Single positivity conditions for spinless fermions on a graph of five sites and seven bonds

The c are fermion operators, and n = c†c. There are N particles. Enclose the lowest eigenvalue E₀ of
  (a) H = 8n₁n₂ + 8n₁n₃ + 8n₁n₄ + 8n₂n₃ + 8n₂n₄ + 8n₃n₄ + 6n₄n₅ + (c†₁c₂ + c†₁c₃ + c†₁c₄ + c†₂c₃ + c†₂c₄ + c†₃c₄ − c†₄c₅ + h.c.); N = 2
  (b) H = 2n₁n₂ + 2n₁n₃ + 4n₁n₄ + 2n₂n₃ + 4n₂n₄ + 4n₃n₄ + 4n₄n₅ − (c†₁c₂ + c†₁c₃ − c†₁c₄ + c†₂c₃ − c†₂c₄ − c†₃c₄ − c†₄c₅ + h.c.); N = 2

Bounds are rounded outwards (lower ones down, upper ones up). Percentages come from the rounded numbers as printed.

(a) H is unchanged by complex conjugation and the site permutations (1 2 3) and (1 2). Average the ground state over the group that these generate, and write ≃ between operators that then have equal means. Then H ≃ 6c†₁c₂ + 6c†₁c₄ − 2c†₄c₅ + 24n₁n₂ + 24n₁n₄ + 6n₄n₅. The aim is to write this as a constant plus positive multiples of operators P with ⟨P⟩ ≥ 0. Below, |A|² is A†A. The standard conditions D, Q and G are A†A for A made of cc, c†c† and c†c, while T1 and T2 are A†A + AA† for ccc and c†cc.

With inequalities on single sites and bonds, the operators are
  P₁ = 2 − Σn ≃ 2 − 3n₁ − n₄ − n₅ (mean 0)
  P₂ = n₁n₂ (D)
  P₃ = |n₁(1 − n₂) + c†₁c₂|² = n₁ + n₂ − 2n₁n₂ + (c†₁c₂ + h.c.) ≃ 2n₁ + 2c†₁c₂ − 2n₁n₂
  P₄ = n₁n₄ (D)
  P₅ = (1 − n₁)(1 − n₄) = 1 − n₁ − n₄ + n₁n₄ (Q)
  P₆ = |n₁(1 − n₄) + c†₁c₄|² = n₁ + n₄ − 2n₁n₄ + (c†₁c₄ + h.c.) ≃ n₁ + n₄ + 2c†₁c₄ − 2n₁n₄
  P₇ = n₄n₅ (D)
  P₈ = |n₄(1 − n₅) − 2c†₄c₅|² = n₄ + 4n₅ − 5n₄n₅ − (2c†₄c₅ + h.c.) ≃ n₄ + 4n₅ − 4c†₄c₅ − 5n₄n₅
  P₉ = |n₄(1 − n₅) − 3c†₄c₅|² = n₄ + 9n₅ − 10n₄n₅ − (3c†₄c₅ + h.c.) ≃ n₄ + 9n₅ − 6c†₄c₅ − 10n₄n₅
Then 11H ≃ 31P₁ + 330P₂ + 33P₃ + 324P₄ + 6P₅ + 33P₆ + 101P₇ + P₈ + 3P₉ − 68, so E₀ ≥ −68/11 ≥ −6.1819.

Allowing triangles and tetrahedra too, the new operators are
  P₁₀ = Σn − 2 ≃ −2 + 3n₁ + n₄ + n₅ (mean 0)
  P₁₁ = 1 − n₅
  P₁₂ = (1 − n₄)(1 − n₅) = 1 − n₄ − n₅ + n₄n₅ (Q)
  P₁₃ = |5n₄(1 − n₅) − c†₄c₅|² = 25n₄ + n₅ − 26n₄n₅ − (5c†₄c₅ + h.c.) ≃ 25n₄ + n₅ − 10c†₄c₅ − 26n₄n₅
  P₁₄ = |c₁ + c₂ + c₃ + c₄|² = n₁ + n₂ + n₃ + n₄ + (c†₁c₂ + c†₁c₃ + c†₁c₄ + c†₂c₃ + c†₂c₄ + c†₃c₄ + h.c.) ≃ 3n₁ + n₄ + 6c†₁c₂ + 6c†₁c₄
  P₁₅ = (n₁ + n₂ + n₃ + n₄ − 1)(n₁ + n₂ + n₃ + n₄ − 2) = 2 − 2n₁ − 2n₂ − 2n₃ − 2n₄ + 2n₁n₂ + 2n₁n₃ + 2n₁n₄ + 2n₂n₃ + 2n₂n₄ + 2n₃n₄ ≃ 2 − 6n₁ − 2n₄ + 6n₁n₂ + 6n₁n₄ (consecutive integers)
Then 5H ≃ 31P₇ + 35P₁₀ + 11P₁₁ + 25P₁₂ + P₁₃ + 5P₁₄ + 20P₁₅ − 6, so E₀ ≥ −6/5 = −1.2.

For an upper bound, take the product (unnormalized; a ket lists its sites' occupations, and its own creation operators stand in the order of those sites):
  |10⟩ − |01⟩ on sites 1 and 2, with ⟨c†₁c₂⟩ = −1/2, ⟨n₁n₂⟩ = 0, ⟨n₁⟩ = ⟨n₂⟩ = 1/2
  |010⟩ + 7|001⟩ on sites 3, 4 and 5, with ⟨c†₃c₄⟩ = ⟨n₃⟩ = ⟨n₃n₄⟩ = ⟨n₄n₅⟩ = 0, ⟨c†₄c₅⟩ = 7/50, ⟨n₄⟩ = 1/50
The blocks are created one after another. Between two of them, hopping has mean 0, and densities are independent. This gives 2·(−1/2) − 2·(7/50) = −32/25 from the hopping and 16·(1/2)·(1/50) = 4/25 from the interaction. So ⟨H⟩ = −1.12.

Hence −1.2 ≤ E₀ ≤ −1.12, a gap of 6.3% of the energy that the trial state gains by hopping (1.28). Numerically (uncertified) E₀ ≈ −1.1277, so the lower bound has 90% of the slack.

(b) Average as before. Then H ≃ −6c†₁c₂ + 6c†₁c₄ + 2c†₄c₅ + 6n₁n₂ + 12n₁n₄ + 4n₄n₅.

With inequalities on single sites and bonds, the operators are
  P₁ = 2 − Σn ≃ 2 − 3n₁ − n₄ − n₅ (mean 0)
  P₂ = n₁n₂ (D)
  P₃ = |n₁(1 − n₂) − c†₁c₂|² = n₁ + n₂ − 2n₁n₂ − (c†₁c₂ + h.c.) ≃ 2n₁ − 2c†₁c₂ − 2n₁n₂
  P₄ = n₁n₄ (D)
  P₅ = (1 − n₁)(1 − n₄) = 1 − n₁ − n₄ + n₁n₄ (Q)
  P₆ = |n₁(1 − n₄) + c†₁c₄|² = n₁ + n₄ − 2n₁n₄ + (c†₁c₄ + h.c.) ≃ n₁ + n₄ + 2c†₁c₄ − 2n₁n₄
  P₇ = n₄n₅ (D)
  P₈ = |n₄(1 − n₅) + 2c†₄c₅|² = n₄ + 4n₅ − 5n₄n₅ + (2c†₄c₅ + h.c.) ≃ n₄ + 4n₅ + 4c†₄c₅ − 5n₄n₅
  P₉ = |n₄(1 − n₅) + 3c†₄c₅|² = n₄ + 9n₅ − 10n₄n₅ + (3c†₄c₅ + h.c.) ≃ n₄ + 9n₅ + 6c†₄c₅ − 10n₄n₅
Then 11H ≃ 31P₁ + 132P₂ + 33P₃ + 192P₄ + 6P₅ + 33P₆ + 79P₇ + P₈ + 3P₉ − 68, so E₀ ≥ −68/11 ≥ −6.1819.

Allowing triangles and tetrahedra too, the new operators are
  P₁₀ = Σn − 2 ≃ −2 + 3n₁ + n₄ + n₅ (mean 0)
  P₁₁ = |n₁(1 − n₄) + 2c†₁c₄|² = n₁ + 4n₄ − 5n₁n₄ + (2c†₁c₄ + h.c.) ≃ n₁ + 4n₄ + 4c†₁c₄ − 5n₁n₄
  P₁₂ = (1 − n₄)(1 − n₅) = 1 − n₄ − n₅ + n₄n₅ (Q)
  P₁₃ = |3n₄(1 − n₅) + c†₄c₅|² = 9n₄ + n₅ − 10n₄n₅ + (3c†₄c₅ + h.c.) ≃ 9n₄ + n₅ + 6c†₄c₅ − 10n₄n₅
  P₁₄ = |c†₁ + c†₂ + c†₃ − c†₄|² = 4 − n₁ − n₂ − n₃ − n₄ − (c†₁c₂ + c†₁c₃ − c†₁c₄ + c†₂c₃ − c†₂c₄ − c†₃c₄ + h.c.) ≃ 4 − 3n₁ − n₄ − 6c†₁c₂ + 6c†₁c₄
  P₁₅ = (n₁ + n₂ + n₃ + n₄ − 1)(n₁ + n₂ + n₃ + n₄ − 2) = 2 − 2n₁ − 2n₂ − 2n₃ − 2n₄ + 2n₁n₂ + 2n₁n₃ + 2n₁n₄ + 2n₂n₃ + 2n₂n₄ + 2n₃n₄ ≃ 2 − 6n₁ − 2n₄ + 6n₁n₂ + 6n₁n₄ (consecutive integers)
Then 30H ≃ 6P₃ + 183P₄ + 123P₇ + 87P₁₀ + 3P₁₁ + 97P₁₂ + 10P₁₃ + 28P₁₄ + 32P₁₅ − 99, so E₀ ≥ −33/10 = −3.3.

For an upper bound, take the state:
  |10010⟩ − 4|10001⟩ + |01010⟩ − 4|01001⟩ + |00110⟩ − 4|00101⟩ + 2|00011⟩ on sites 1, 2, 3, 4 and 5, with ⟨c†₁c₂⟩ = ⟨c†₁c₃⟩ = ⟨c†₂c₃⟩ = 17/55, ⟨c†₁c₄⟩ = ⟨c†₂c₄⟩ = ⟨c†₃c₄⟩ = −8/55, ⟨c†₄c₅⟩ = −12/55, ⟨n₁n₂⟩ = ⟨n₁n₃⟩ = ⟨n₂n₃⟩ = 0, ⟨n₁n₄⟩ = ⟨n₂n₄⟩ = ⟨n₃n₄⟩ = 1/55, ⟨n₄n₅⟩ = 4/55
This gives −6·(17/55) + 6·(−8/55) + 2·(−12/55) = −174/55 from the hopping and 12·(1/55) + 4·(4/55) = 28/55 from the interaction. So ⟨H⟩ = −146/55 ≤ −2.6545.

Hence −3.3 ≤ E₀ ≤ −2.6545, a gap of 20% of the energy that the trial state gains by hopping (3.164). Numerically E₀ ≈ −2.6645, so the lower bound has 98% of the slack.